Delsarte–Yudin bounds for 64 pure states on ℂP³ with the Yukawa repulsion exp(−2r)/r

N = 64 pure states of a system with 4 levels act as classical particles. Unit vectors x and y have the distance r = √(1 − |⟨x,y⟩|²). The energy E sums exp(−2r)/r over all 2016 pairs, and E₀ is its minimum.

Bounds are rounded outwards (lower ones down, upper ones up). Gaps come from the printed bounds, and shares of the gap are rounded so that they add up.

Write exp(−2r)/r as f(t), with t = |⟨x,y⟩|². The zonal polynomials of ℂP³ are P₁ = (4t − 1)/3, P₂ = (15t² − 10t + 1)/6, P₃ = (56t³ − 63t² + 18t − 1)/10, P₄ = (210t⁴ − 336t³ + 168t² − 28t + 1)/15, … By the addition theorem, each structure factor S_k = 1 + (1/32) Σ_pairs P_k(t) is a sum of squares. For h = Σ c_k P_k,
E = 2048 c₀ − 32 h(1) + Σ_pairs (f − h) + 32 Σ_(k≥1) c_k S_k,
so E₀ ≥ 2048 c₀ − 32 h(1) if h ≤ f and c₁, c₂, … ≥ 0.

Where should h touch f? The uniform moments are ⟨t^j⟩ = 1/4, 1/10, 1/20, 1/35, … If S₁ to S_m vanished, a particle's 63 partners would have Σ t^j = 64⟨t^j⟩ − 1 = 15, 27/5, 11/5, 29/35, … up to j = m. Rule m, the Gauss or Radau quadrature for these sums, puts w partners at each root t of a polynomial. As f's derivatives are nonnegative, its Hermite interpolant there is an h ≤ f. Each has c_k ≥ 0, and proves E₀ ≥ 32 Σ w f. The last column is the rule's own 1 + Σ w P_(m+1)(t), which no real configuration can make negative. All entries are calculated from the unrounded t and w.
m | polynomial | t (w) | f(t) | lower bound | S_(m+1)
1 | 21t − 5 | 5/21 (63) | 0.1999 | 403.0 | −4.6
2 | t(25t − 9) | 0 (21.33), 9/25 (41.67) | 0.1353, 0.2524 | 428.88 | −1.4
3 | 30t² − 15t + 1 | 0.079 (33.7), 0.421 (29.3) | 0.1529, 0.2868 | 433.792 | 1.3
At m = 4, the rule has a root outside (0, 1). Rule 3 has S₅ = 2.0, S₆ = −0.013, S₇ = 1.2, S₈ = 1.3, S₉ = 0.86.

For an explicit h of degree 3, round the nodes to 0.1, 0.1, 0.4, 0.4 (doubled where h is tangent). Calculated unrounded and shown to 6 decimals, f's divided differences are
order 0: 0.158075, 0.158075, 0.274232, 0.274232
order 1: 0.254445, 0.387191, 0.582559
order 2: 0.442486, 0.651227
order 3: 0.695806
h = 0.158075 + 0.254445(t − 0.1) + 0.442486(t − 0.1)² + 0.695806(t − 0.1)²(t − 0.4)
= 0.134272 + 0.22857t + 0.025002t² + 0.695806t³
= 0.228705 + 0.407581 P₁ + 0.323114 P₂ + 0.124251 P₃.
Here f − h = (t − 0.1)²(t − 0.4)² f⁽⁴⁾(ξ)/24 ≥ 0, h(1) = 1.08365 and E₀ ≥ 433.71.

Rule 3 violates S₆ ≥ 0. Linear programs go further, with h ≤ f proved in interval arithmetic.
degree | k > 3 held at S_k ≈ 0 | nearest shells t (w) with w ≥ 0.01, uncertified | lower bound | next S_k ≤ −0.002 (k ≤ 16) | seconds
6 | 6 | 0 (0.18), 0.08 (33.55), 0.421 (29.27) | 433.796 | – | 0.05

The best of 1000 numerical descents has, numerically, 64 inequivalent sites, with t from 1×10⁻⁵ to 0.541. Its verified energy gives 433.796 ≤ E₀ ≤ 434.562. Random positions average 477.67, so the correlation energy (the amount that the upper bound saves) is 43.11. Relative to the correlation energy, the gap is 73% at degree 1, 13% at 2, 1.8% at 3 and 1.8% at 6.

Of the remaining gap of 0.766, Σ (f − h) supplies 59.3% (all shares are uncertified, and from unrounded values). Here the trial's pairs are assigned to the relaxed optimum's nearest shell in t:
r | partners, relaxed | partners, trial | share of gap
0.761 | 29.3 | 28.69 | 46.7%
0.959 | 33.6 | 25.53 | 11.8%
1.000 | 0.18 | 8.78 | 0.8%
The S_k supply 40.7%. Forbidding P_k at degree 6 adds the last column to the relative gap. A 0 means zero within the solvers' tolerance.
k | c_k | relaxed S_k | trial S_k | share of gap | loss
1 | 0.409 | 0 | 1.7×10⁻⁵ | under 0.1% | 315%
2 | 0.328 | 0 | 0.00073 | 1.0% | 69%
3 | 0.124 | 0 | 0.015 | 7.6% | 10%
4 | 0 | 1.3 | 1.6 | 0% | 0
5 | 0 | 2.0 | 1.3 | 0% | 0
6 | 0.0109 | 0 | 0.70 | 32.1% | 0.010%

No slack term can exceed the gap, so a ground state has every r ≥ 0.31 (by interval bounds on the last f − h; the trial's least is 0.678) and S₁ ≤ 0.766/(32c₁) ≤ 0.059.